The magnetization curve of the spin-(½, 1, ½, 1, ½) Heisenberg chain of linked pentagons

Each cell n ∈ ℤ has spins aₙ, bₙ, cₙ, dₙ and fₙ of lengths ½, 1, ½, 1 and ½ (ħ = 1), and

H = H₀ − h Sᶻ_total, with H₀ = Σₙ [aₙ·bₙ + bₙ·dₙ + dₙ·fₙ + aₙ·cₙ + cₙ·fₙ + 0.5 fₙ·aₙ₊₁].

Bound M, the ground state's Sᶻ per cell, for h ≥ 0.

Bounds on energies, M and h are rounded outwards (lower ones down, upper ones up). Widths come from the printed bounds.

Let e(h) be the ground-state energy per cell. At h = 1, the translates of

K = a₂·b₂ + b₂·d₂ + d₂·f₂ + a₂·c₂ + c₂·f₂ + 0.25 f₁·a₂ + 0.25 f₂·a₃ − aᶻ₂ − bᶻ₂ − cᶻ₂ − dᶻ₂ − fᶻ₂

add up to H. The lowest sectors of K begin at −4.070 for total Sᶻ = −½ (66 states), −4.149 for ½ (66), −4.155 for 3/2 (47) and −3.851 for 5/2 (23). So e(1) ≥ −4.155.

Below, L ≤ e comes in the same way from clusters of up to eight spins, with the best added operator that cancels between translates. These are separate certificates, which are not printed, and L(1) = −4.121 improves on the bound from K. A matrix-product state with ⟨H₀⟩ ≤ ε and magnetization m (both rounded safely) gives e ≤ U = ε − hm, rounded up. Reversing all spins shows that M ≥ 0 for h > 0. A ground state at h is a trial state at h′, so (h′ − h)M ≤ U(h) − L(h′), and the best h′ on each side gives the last column. A cluster certificate proves M = 3.5 for h > 3.001.

h | ε | m | U | L | proved M
0 | −3.6124 | 0 | −3.6124 | −3.628 | within ±0.48
0.25 | −3.598 | 0.5 | −3.723 | −3.7315 | 0.38 to 0.53
0.5 | −3.598 | 0.5 | −3.848 | −3.8561 | 0.466 to 0.544
0.75 | −3.598 | 0.5 | −3.973 | −3.984 | 0.48 to 0.60
1 | −3.598 | 0.5 | −4.098 | −4.121 | 0.48 to 0.98
1.25 | −2.9563 | 1.0789 | −4.3049 | −4.342 | 0.73 to 1.43
1.5 | −2.3901 | 1.5 | −4.6401 | −4.661 | 1.19 to 1.59
1.75 | −2.3901 | 1.5 | −5.0151 | −5.036 | 1.41 to 1.78
2 | −1.6886 | 1.8675 | −5.4236 | −5.458 | 1.55 to 2.16
2.25 | −0.8344 | 2.2682 | −5.9378 | −5.963 | 1.91 to 2.50
2.5 | −0.3051 | 2.5 | −6.5551 | −6.562 | 2.36 to 2.54
2.75 | −0.3051 | 2.5 | −7.1801 | −7.1879 | 2.47 to 2.78
3 | 2.625 | 3.49999 | −7.87497 | −7.87501 | 2.74 to 3.5
3.25 | 2.625 | 3.5 | −8.75 | −8.75 | 3.5

The trial energy −3.598 − 0.5h exceeds L(0.25) by at most 0.0085 and L(1) by at most 0.023, so 0.5 − 0.0085/(h − 0.25) ≤ M ≤ 0.5 + 0.023/(1 − h) in between. For 0.4375 ≤ h ≤ 0.8125, this keeps M within 0.45 to 0.63, where 1/2 is 1/7 of saturation. The trial state at h = 0.25 has, averaged over n, ⟨aᶻₙ⟩ = −0.078, ⟨bᶻₙ⟩ = 0.112, ⟨cᶻₙ⟩ = 0.432, ⟨dᶻₙ⟩ = 0.112, ⟨fᶻₙ⟩ = −0.078, ⟨aₙ·bₙ⟩ = −0.897, ⟨bₙ·dₙ⟩ = −1.409, ⟨dₙ·fₙ⟩ = −0.897, ⟨aₙ·cₙ⟩ = −0.178, ⟨cₙ·fₙ⟩ = −0.178 and ⟨fₙ·aₙ₊₁⟩ = −0.080.

The trial states stay at m ≈ 3/2 (3/7 of saturation) from h = 1.5 to 1.75, but with U − L up to 0.0209 there, M is held only loosely. The trial state at h = 1.5 has, averaged over n, ⟨aᶻₙ⟩ = 0.104, ⟨bᶻₙ⟩ = 0.403, ⟨cᶻₙ⟩ = 0.486, ⟨dᶻₙ⟩ = 0.403, ⟨fᶻₙ⟩ = 0.104, ⟨aₙ·bₙ⟩ = −0.720, ⟨bₙ·dₙ⟩ = −0.911, ⟨dₙ·fₙ⟩ = −0.720, ⟨aₙ·cₙ⟩ = 0.012, ⟨cₙ·fₙ⟩ = 0.012 and ⟨fₙ·aₙ₊₁⟩ = −0.126.

The trial energy −0.3051 − 2.5h exceeds L(2.25) by at most 0.0329 and L(2.75) by at most 0.0078, so 2.5 − 0.0329/(h − 2.25) ≤ M ≤ 2.5 + 0.0078/(2.75 − h) in between. For 2.5625 ≤ h ≤ 2.6875, this keeps M within 2.39 to 2.63, where 5/2 is 5/7 of saturation. The trial state at h = 2.5 has, averaged over n, ⟨aᶻₙ⟩ = 0.364, ⟨bᶻₙ⟩ = 0.636, ⟨cᶻₙ⟩ = 0.499, ⟨dᶻₙ⟩ = 0.636, ⟨fᶻₙ⟩ = 0.364, ⟨aₙ·bₙ⟩ = −0.126, ⟨bₙ·dₙ⟩ = −0.454, ⟨dₙ·fₙ⟩ = −0.126, ⟨aₙ·cₙ⟩ = 0.181, ⟨cₙ·fₙ⟩ = 0.181 and ⟨fₙ·aₙ₊₁⟩ = 0.077.

At h = 0.75, the rows 0.25 and 1 give (−3.7315 + 3.973)/0.5 ≤ M ≤ (−3.973 + 4.121)/0.25. That interval depends on the cluster (a run of sites in the order a₁, b₁, c₁, d₁, f₁, a₂, …) as follows. The row f₁…a₃ beats the −4.155 of K on the same cluster, because K has only simple weights and no other added operator.

best of up to three clusters of each length, by the sum of both L | L(0.25) | L(1) | M(0.75) | width, as a part of saturation | time
a₁…a₂ | −3.764 | −4.204 | 0.41 to 0.93 | 15% | 0.3 s
f₁…a₃ | −3.744 | −4.15 | 0.45 to 0.71 | 7.4% | 0.5 s
first table (up to 8 spins) | −3.7315 | −4.121 | 0.48 to 0.60 | 3.4% | 4 s

The rounded table can't prove an exactly flat plateau, but it limits how wide one can be. A state of magnetization M has ⟨H₀⟩ ≥ L + hM for every row of the first table. To be a ground state it must lie at or below every trial energy, which is possible only between the fields listed here for chosen values of M.

M | ⟨H₀⟩ ≥ | lowest h | highest h
1/2 | −3.6061 | (−3.6061 + 3.6124)/0.5 ≥ 0.01 | (−2.9563 + 3.6061)/(1.0789 − 0.5) ≤ 1.13
3/2 | −2.411 | (−2.411 + 2.9563)/(1.5 − 1.0789) ≥ 1.29 | (−1.6886 + 2.411)/(1.8675 − 1.5) ≤ 1.97
5/2 | −0.312 | (−0.312 + 0.8344)/(2.5 − 2.2682) ≥ 2.25 | (2.625 + 0.312)/(3.5 − 2.5) ≤ 2.94